An angle-dependent inverse-square term in three dimensions

(a) In polar coordinates in three dimensions, let K = −∇² − 1/r + V(θ)/r² with V = 2 cos θ − 2 cos²θ (ħ²/2m = 1). Decide whether K is bounded below on states with L_z = 2, and if so enclose its lowest energy E₀ there.
(b) As in (a), with V = 4 cos θ − 2 cos²θ.
(c) As in (a), with V = 6 cos θ − 2 cos²θ.

Bounds are rounded outwards (lower ones down, upper ones up). Gaps and percentages come from the rounded numbers as printed.

(a) Let Λ be the lowest level with L_z = 2 of the angular operator H = L² + V. The radial problem has Λ/r², so by Hardy's inequality K is bounded below in this sector if Λ > −1/4, and not if Λ < −1/4. Writing ψ = f(θ) sin²θ e^(2iϕ) turns H into −Δ + V on f, where Δf = f″ + 5f′ cot θ, with weight sin⁵θ, and V gains the constant 6. With c = cos θ ∈ [−1, 1] and the constant 6 included, V = −2c² + 2c + 6.

For real W(θ), integrating ‖f′ + Wf‖² by parts gives H = A†A + U, with A = d/dθ + W and U = V + div W − W², where div W = W′ + 5W cot θ. As A†A ≥ 0, Λ ≥ inf U, and a number lies under U if the difference can be written with no negative term. With W = ac sin θ, U = a²c⁴ + (−a² + 7a − 2)c² + 2c + 6 − a, and inf U is largest near a = 0.675. For W = (c/2) sin θ,
  div W = 7c²/2 − 1/2 and W² = c²/4 − c⁴/4
  U = c⁴/4 + 5c²/4 + 2c + 11/2
  U − 19/4 = c⁴/4 + 5c²/4 + 2c + 3/4 = (1/4)(c² − 1/2)² + (3/2)(c + 2/3)² + 1/48 ≥ 0
so Λ ≥ 19/4 = 4.75.

Take f = 1 − c/2, so that f′ = (1/2) sin θ. Averaging over the normalized measure, ⟨cⁿ⁺²⟩/⟨cⁿ⟩ = (n + 1)/(n + 7) and odd moments vanish, so ⟨c²⟩ = 1/7 and ⟨c⁴⟩ = 1/21. Then
  norm = ⟨c²/4 − c + 1⟩ = 1/28 + 1 = 29/28
  kinetic = ⟨−c²/4 + 1/4⟩ = −1/28 + 1/4 = 3/14
  potential = ⟨−c⁴/2 + 5c³/2 − 5c²/2 − 4c + 6⟩ = −1/42 − 5/14 + 6 = 118/21
and Λ ≤ (3/14 + 118/21)/(29/28) = 490/87 < 5.63219.

So K is bounded below in this sector. Its Friedrichs extension has E₀ = −1/(1 + 2√(Λ + 1/4))², which increases with Λ: E₀ ≥ −1/(1 + 2√5)² > −0.03340 and E₀ ≤ −1/(1 + 2√(2047/348))² < −0.02921.

So −0.03340 ≤ E₀ ≤ −0.02921, a gap of 14% of the binding energy. Numerically (uncertified) E₀ ≈ −0.029349. On the same scale the lower bound misses it by 14%, and the upper by 0.47%.

(b) With c = cos θ ∈ [−1, 1] and the constant 6 included, V = −2c² + 4c + 6.

With W = ac sin θ, U = a²c⁴ + (−a² + 7a − 2)c² + 4c + 6 − a, and inf U is largest near a = 1.04. For W = c sin θ,
  div W = 7c² − 1 and W² = c² − c⁴
  U = c⁴ + 4c² + 4c + 5
  U − 4 = c⁴ + 4c² + 4c + 1 = 4(c + 1/2)² + c⁴ ≥ 0
so Λ ≥ 4.

Take f = 1 − 2c/3, so that f′ = (2/3) sin θ. Averaging over the normalized measure, ⟨cⁿ⁺²⟩/⟨cⁿ⟩ = (n + 1)/(n + 7) and odd moments vanish, so ⟨c²⟩ = 1/7 and ⟨c⁴⟩ = 1/21. Then
  norm = ⟨4c²/9 − 4c/3 + 1⟩ = 4/63 + 1 = 67/63
  kinetic = ⟨−4c²/9 + 4/9⟩ = −4/63 + 4/9 = 8/21
  potential = ⟨−8c⁴/9 + 40c³/9 − 14c²/3 − 4c + 6⟩ = −8/189 − 2/3 + 6 = 1000/189
and Λ ≤ (8/21 + 1000/189)/(67/63) = 16/3 < 5.3334.

So K is bounded below in this sector. Its Friedrichs extension has E₀ = −1/(1 + 2√(Λ + 1/4))², which increases with Λ: E₀ ≥ −1/(1 + 2√(17/4))² = −1/(1 + √17)² > −0.0382 and E₀ ≤ −1/(1 + 2√(67/12))² = −1/(1 + √201/3)² < −0.0305.

So −0.0382 ≤ E₀ ≤ −0.0305, a gap of 25% of the binding energy. Numerically (uncertified) E₀ ≈ −0.03070. On the same scale the lower bound misses it by 24%, and the upper by 0.65%.

(c) With c = cos θ ∈ [−1, 1] and the constant 6 included, V = −2c² + 6c + 6.

With W = a sin θ, U = (a² − 2)c² + (6a + 6)c + 6 − a², and inf U is largest near a = −1.00. For W = −sin θ,
  div W = −6c and W² = 1 − c²
  U = 5 − c²
  U − 4 = 1 − c² ≥ 0
so Λ ≥ 4.

Take f = 1 − c + c²/2, so that f′ = (1 − c) sin θ. Averaging over the normalized measure, ⟨cⁿ⁺²⟩/⟨cⁿ⟩ = (n + 1)/(n + 7) and odd moments vanish, so ⟨c²⟩ = 1/7, ⟨c⁴⟩ = 1/21 and ⟨c⁶⟩ = 5/231. Then
  norm = ⟨c⁴/4 − c³ + 2c² − 2c + 1⟩ = 1/84 + 2/7 + 1 = 109/84
  kinetic = ⟨−c⁴ + 2c³ − 2c + 1⟩ = −1/21 + 1 = 20/21
  potential = ⟨−c⁶/2 + 7c⁵/2 − 17c⁴/2 + 10c³ − 2c² − 6c + 6⟩ = −5/462 − 17/42 − 2/7 + 6 = 408/77
and Λ ≤ (20/21 + 408/77)/(109/84) = 5776/1199 < 4.81735.

So K is bounded below in this sector. Its Friedrichs extension has E₀ = −1/(1 + 2√(Λ + 1/4))², which increases with Λ: E₀ ≥ −1/(1 + 2√(17/4))² = −1/(1 + √17)² > −0.03811 and E₀ ≤ −1/(1 + 2√(24303/4796))² < −0.03303.

So −0.03811 ≤ E₀ ≤ −0.03303, a gap of 15% of the binding energy. Numerically (uncertified) E₀ ≈ −0.033103. On the same scale the lower bound misses it by 15%, and the upper by 0.22%.